Positive operators on three qubits: is (A + B)² ≥ A²?

X, Y, Z are Pauli matrices, and a string is a product of them. Show that A and B are nonnegative, and decide whether (A + B)² ≥ A², as it would be for numbers.
  (a) A = 5 − X₁ − 4X₁Z₃; B = 8 − X₁X₂ − 3Z₁Z₂ + 3Y₁Y₂
  (b) A = 6 − X₁ + 4X₁Z₃; B = 9 + 4X₁X₂ − 3Z₁Z₂ − Y₁Y₂
  (c) A = 2 − X₁ + X₁Z₃; B = 3 − X₁X₂ − Z₁Z₂ + Y₁Y₂
  (d) A = 4 + 2X₁ − X₁Z₃; B = 3 + X₁X₂ + Z₁Z₂ + Y₁Y₂

Bounds are rounded outwards (lower ones down, upper ones up).

(a) A sum Σ aP of mutually anticommuting strings squares to Σ a², so it is at least −√(Σ a²). Splitting the terms into such groups,
  −X₁ − 4X₁Z₃ ≥ −5 (term by term)
and A ≥ 0. Likewise
  −X₁X₂ − 3Z₁Z₂ + 3Y₁Y₂ ≥ −7 (term by term)
and B ≥ 1. If A and B commuted, that would settle it. But AB − BA = −6iY₁Z₂ − 6iZ₁Y₂ − 24iY₁Z₂Z₃ − 24iZ₁Y₂Z₃.

Anticommuting pairs drop out of the symmetric product: AB + BA = 80 + 2X₂ − 16X₁ + 8X₂Z₃ − 64X₁Z₃ − 10X₁X₂ − 30Z₁Z₂ + 30Y₁Y₂, and B² = 83 + 42Y₁Y₂ − 42Z₁Z₂ + 2X₁X₂. The question is whether M = (A + B)² − A² = AB + BA + B² = 163 + 2H is nonnegative, where H = X₂ − 8X₁ + 4X₂Z₃ − 32X₁Z₃ − 4X₁X₂ − 36Z₁Z₂ + 36Y₁Y₂.

Take the state (unnormalized, with Z = 1 on ↑):
  4|↑↑↑⟩ + |↑↓↑⟩ + |↓↑↑⟩ + 4|↓↓↑⟩ on sites 1, 2 and 3, with ⟨X₁⟩ = ⟨X₂⟩ = ⟨X₁Z₃⟩ = ⟨X₂Z₃⟩ = 8/17, ⟨X₁X₂⟩ = 1, ⟨Y₁Y₂⟩ = −15/17, ⟨Z₁Z₂⟩ = 15/17
This gives ⟨H⟩ = 8/17 − 8·(8/17) + 4·(8/17) − 32·(8/17) − 4 − 36·(15/17) + 36·(−15/17) = −84. Then ⟨M⟩ = 163 + 2·(−84) = −5, so the inequality is false. M's least eigenvalue (uncertified) is about −5.112.

(b) Grouping the terms,
  −X₁ + 4X₁Z₃ ≥ −5 (term by term)
and A ≥ 1. Likewise
  4X₁X₂ − 3Z₁Z₂ − Y₁Y₂ ≥ −8 (term by term)
and B ≥ 1. But AB − BA = −6iY₁Z₂ + 2iZ₁Y₂ + 24iY₁Z₂Z₃ − 8iZ₁Y₂Z₃.

Now AB + BA = 108 − 8X₂ − 18X₁ + 32X₂Z₃ + 72X₁Z₃ + 48X₁X₂ − 36Z₁Z₂ − 12Y₁Y₂, and B² = 107 + 6Y₁Y₂ − 46Z₁Z₂ + 66X₁X₂. The question is whether M = AB + BA + B² = 215 + 2H is nonnegative, where H = −4X₂ − 9X₁ + 16X₂Z₃ + 36X₁Z₃ + 57X₁X₂ − 41Z₁Z₂ − 3Y₁Y₂.

Take the state:
  4|↑↑↓⟩ − |↑↓↓⟩ + |↓↑↓⟩ − 4|↓↓↓⟩ on sites 1, 2 and 3, with ⟨X₁⟩ = ⟨X₂Z₃⟩ = 8/17, ⟨X₂⟩ = ⟨X₁Z₃⟩ = −8/17, ⟨X₁X₂⟩ = −1, ⟨Y₁Y₂⟩ = ⟨Z₁Z₂⟩ = 15/17
This gives ⟨H⟩ = −4·(−8/17) − 9·(8/17) + 16·(8/17) + 36·(−8/17) + 57·(−1) − 41·(15/17) − 3·(15/17) = −1829/17 ≤ −107.5882. Then ⟨M⟩ = 215 + 2·(−1829/17) = −3/17 ≤ −0.1764, so the inequality is false. M's least eigenvalue is about −0.213.

(c) Grouping the terms,
  −X₁ + X₁Z₃ ≥ −2 (term by term)
and A ≥ 0. Likewise
  −X₁X₂ − Z₁Z₂ + Y₁Y₂ ≥ −3 (term by term)
and B ≥ 0. But AB − BA = −2iY₁Z₂ − 2iZ₁Y₂ + 2iY₁Z₂Z₃ + 2iZ₁Y₂Z₃.

Now AB + BA = 12 + 2X₂ − 6X₁ − 2X₂Z₃ + 6X₁Z₃ − 4X₁X₂ − 4Z₁Z₂ + 4Y₁Y₂, and B² = 12 + 4Y₁Y₂ − 4Z₁Z₂ − 4X₁X₂. The question is whether M = AB + BA + B² = 24 + 2H is nonnegative, where H = X₂ − 3X₁ − X₂Z₃ + 3X₁Z₃ − 4X₁X₂ − 4Z₁Z₂ + 4Y₁Y₂.

Take the state:
  4|↑↑↓⟩ + |↑↓↓⟩ + |↓↑↓⟩ + 4|↓↓↓⟩ on sites 1, 2 and 3, with ⟨X₁⟩ = ⟨X₂⟩ = 8/17, ⟨X₁X₂⟩ = 1, ⟨X₁Z₃⟩ = ⟨X₂Z₃⟩ = −8/17, ⟨Y₁Y₂⟩ = −15/17, ⟨Z₁Z₂⟩ = 15/17
This gives ⟨H⟩ = 8/17 − 3·(8/17) + 8/17 + 3·(−8/17) − 4 − 4·(15/17) + 4·(−15/17) = −220/17 ≤ −12.9411. Then ⟨M⟩ = 24 + 2·(−220/17) = −32/17 ≤ −1.8823, so the inequality is false. M's least eigenvalue is about −1.889.

(d) Grouping the terms,
  2X₁ − X₁Z₃ ≥ −3 (term by term)
and A ≥ 1. Likewise
  X₁X₂ + Z₁Z₂ + Y₁Y₂ ≥ −3 (term by term)
and B ≥ 0. But AB − BA = −4iY₁Z₂ + 4iZ₁Y₂ + 2iY₁Z₂Z₃ − 2iZ₁Y₂Z₃.

Now AB + BA = 24 + 4X₂ + 12X₁ − 2X₂Z₃ − 6X₁Z₃ + 8X₁X₂ + 8Z₁Z₂ + 8Y₁Y₂, and B² = 12 + 4Y₁Y₂ + 4Z₁Z₂ + 4X₁X₂. The question is whether M = AB + BA + B² = 36 + 2H is nonnegative, where H = 2X₂ + 6X₁ − X₂Z₃ − 3X₁Z₃ + 6X₁X₂ + 6Z₁Z₂ + 6Y₁Y₂.

Take the state:
  |↑↑↓⟩ + 4|↑↓↓⟩ − 4|↓↑↓⟩ − |↓↓↓⟩ on sites 1, 2 and 3, with ⟨X₁⟩ = ⟨X₂Z₃⟩ = −8/17, ⟨X₂⟩ = ⟨X₁Z₃⟩ = 8/17, ⟨X₁X₂⟩ = −1, ⟨Y₁Y₂⟩ = ⟨Z₁Z₂⟩ = −15/17
This gives ⟨H⟩ = 2·(8/17) + 6·(−8/17) + 8/17 − 3·(8/17) + 6·(−1) + 6·(−15/17) + 6·(−15/17) = −330/17 ≤ −19.4117. Then ⟨M⟩ = 36 + 2·(−330/17) = −48/17 ≤ −2.8235, so the inequality is false. M's least eigenvalue is about −2.833.